Lower bounds from spin-reflection positivity for a C₁₂H₁₂ non-Kekulé diradical with one square in the extended Hubbard model

The molecule is C₁₂H₁₂, with the SMILES [CH2]C(=C)C=C1C=CC1=CC([CH2])=C. Its 12 carbons, numbered in that order, have one π orbital each, and the 12 bonds are 1–2–3, 4–5–…–11, 2–4, 5–8 and 10–12. The Hamiltonian is H = −t Σ hᵢⱼ + U Σ nᵢ↑nᵢ↓ + V Σ (nᵢ − 1)(nⱼ − 1), where hᵢⱼ = Σσ (c†ᵢσ cⱼσ + h.c.) hops along a bond. Here t = 1, U = 3 and V = 1 on the bonds, so energies are in units of t.

E(M) is the lowest energy of this finite lattice model with 12 π electrons and Sᶻ = M, that is, with total spin at least M. We certify these energies and the spin gap.

Bounds are rounded outwards (lower ones down, upper ones up), unless marked ≈. Differences and percentages come from the printed numbers, and errors marked < are rounded up.

Atoms 1, 3, 4, 6, 8 and 10 form one sublattice, against six in the other, and we start from half the difference, M = 0. Exchange particles and holes for the down spins, with a sign on one sublattice. A state becomes a 924×924 matrix W, indexed by the occupations a of six up electrons and b of six down holes. H acts as L(W) = TW + WT + D∘W, where T is the spinless hopping, ∘ multiplies entries, and D(a, b) = ½Σᵢⱼ Vᵢⱼ(aᵢ − bᵢ)(aⱼ − bⱼ) with Vᵢᵢ = 3. Moving one electron from atom 1 to 2 costs D = 3 − 1 = 2. The matrix V has no eigenvalue below 0.65, so the cross term −a·Vb is minus a Gram matrix.

Replacing a Hermitian W by |W| can't raise that term and changes no other, so some lowest state has W₀ ⪰ 0 (Lieb). If W ≻ 0 and L(W) ⪰ eW, then E(0) tr(W₀W) = tr(W₀L(W)) ≥ e tr(W₀W). This matrix form of Barta's bound needs only 924×924 factorizations for 853,776 amplitudes. The Hückel levels are ±2.343, ±1.814, ±1.618, ±0.618, ±0.471 and 0 (twice). W = 1 has L(W) = 2T, so the lowest six give e ≈ 2×(−6.864) = −13.728. The best determinant found gives −8.23492 and a converged Lanczos vector −8.97910. Errors below are measured from the latter, as shares of the correlation energy between the two, 0.74418.

The matrix exp(−βT) is a projected spin-density-wave state, and multiplying its entries by exp(−gD), a Jastrow factor, keeps it positive. With tr W² = 1 and δ = 10⁻⁷ added to the diagonal, the largest e and the Rayleigh quotient bracket E(0) (a dash is below −100):

β | g = 0 | g = 0.05 | g = 0.1 | g = 0.2 | g = 0.3
0.3 | [−11.0, −5.9] | [−11.1, −5.5] | [−11.3, −5.2] | [−11.7, −4.4] | [−12.0, −3.7]
0.5 | [−10.5, −7.6] | [−10.3, −7.3] | [−10.4, −7.0] | [−10.8, −6.3] | [−11.2, −5.5]
0.7 | [−21, −8.22] | [−10.9, −8.17] | [−9.86, −8.01] | [−10.3, −7.4] | [−10.8, −6.7]
1.5 | [–, −8.17] | [−44, −8.51] | [−20, −8.70] | [−9.80, −8.73] | [−10.3, −8.38]
3 | [–, −7.8] | [−59, −8.29] | [−30, −8.60] | [−15.4, −8.86] | [−12.7, −8.70]
10 | [–, −7.6] | [−82, −8.11] | [−60, −8.46] | [−42, −8.79] | [−37, −8.70]

The best lower bound here, at β = 1.5 and g = 0.2, errs by 110%, and the best upper bound, at β = 3 and g = 0.2, by 16%. The latter state's own lower bound is worse than that of W = 1. Lanczos vectors grown from W = 1 needn't be positive, so δ is tuned for their lower bounds.

steps | least eigenvalue of W | δ | E(0) ≥ | error | E(0) ≤ | error
4 | −0.02 | 0.03 | −10.69 | 230% | −7.528 | 195%
8 | −0.006 | 0.03 | −9.85 | 117% | −8.745 | 31%
12 | −0.006 | 0.1 | −11.41 | 327% | −8.938 | 5.5%
16 | −0.002 | 0.1 | −11.37 | 321% | −8.9733 | 0.78%
24 | −4×10⁻⁵ | 3×10⁻⁴ | −9.18 | 27% | −8.97900 | 0.013%
32 | −10⁻⁷ | 10⁻⁴ | −8.997 | 2.4% | −8.97910 | <0.002%

After 85 Lanczos steps, W's eigenvalues begin 0.614, 0.614, 0.146, 0.146 and 0.144, and two of the 924 are below 10⁻⁷. With δ = 10⁻⁷ it proves −8.97913 ≤ E(0) ≤ −8.97910, in 9.8 s. Other sectors go the same way.

M | size of W | free electrons | E(M) ≥ | E(M) ≤ | E(M) − E(M − 1)
0 | 924 | −13.728 | −8.9792 | −8.9791 | –
1 | 792 | −13.728 | −8.9748 | −8.9747 | [0.0043, 0.0045]
2 | 495 | −12.786 | −8.3893 | −8.3892 | [0.5854, 0.5856]
3 | 220 | −11.550 | −7.5805 | −7.5804 | [0.8087, 0.8089]
4 | 66 | −8.314 | −5.3249 | −5.3248 | [2.2555, 2.2557]
5 | 12 | −4.686 | −2.9918 | −2.9917 | [2.3330, 2.3332]
6 | 1 | 0.000 | 0.0000 | 0.0000 | [2.9917, 2.9918]

So the ground state is a singlet, and the lowest state of higher spin is 0.0043 to 0.0045 above it, against 0.000 for free electrons.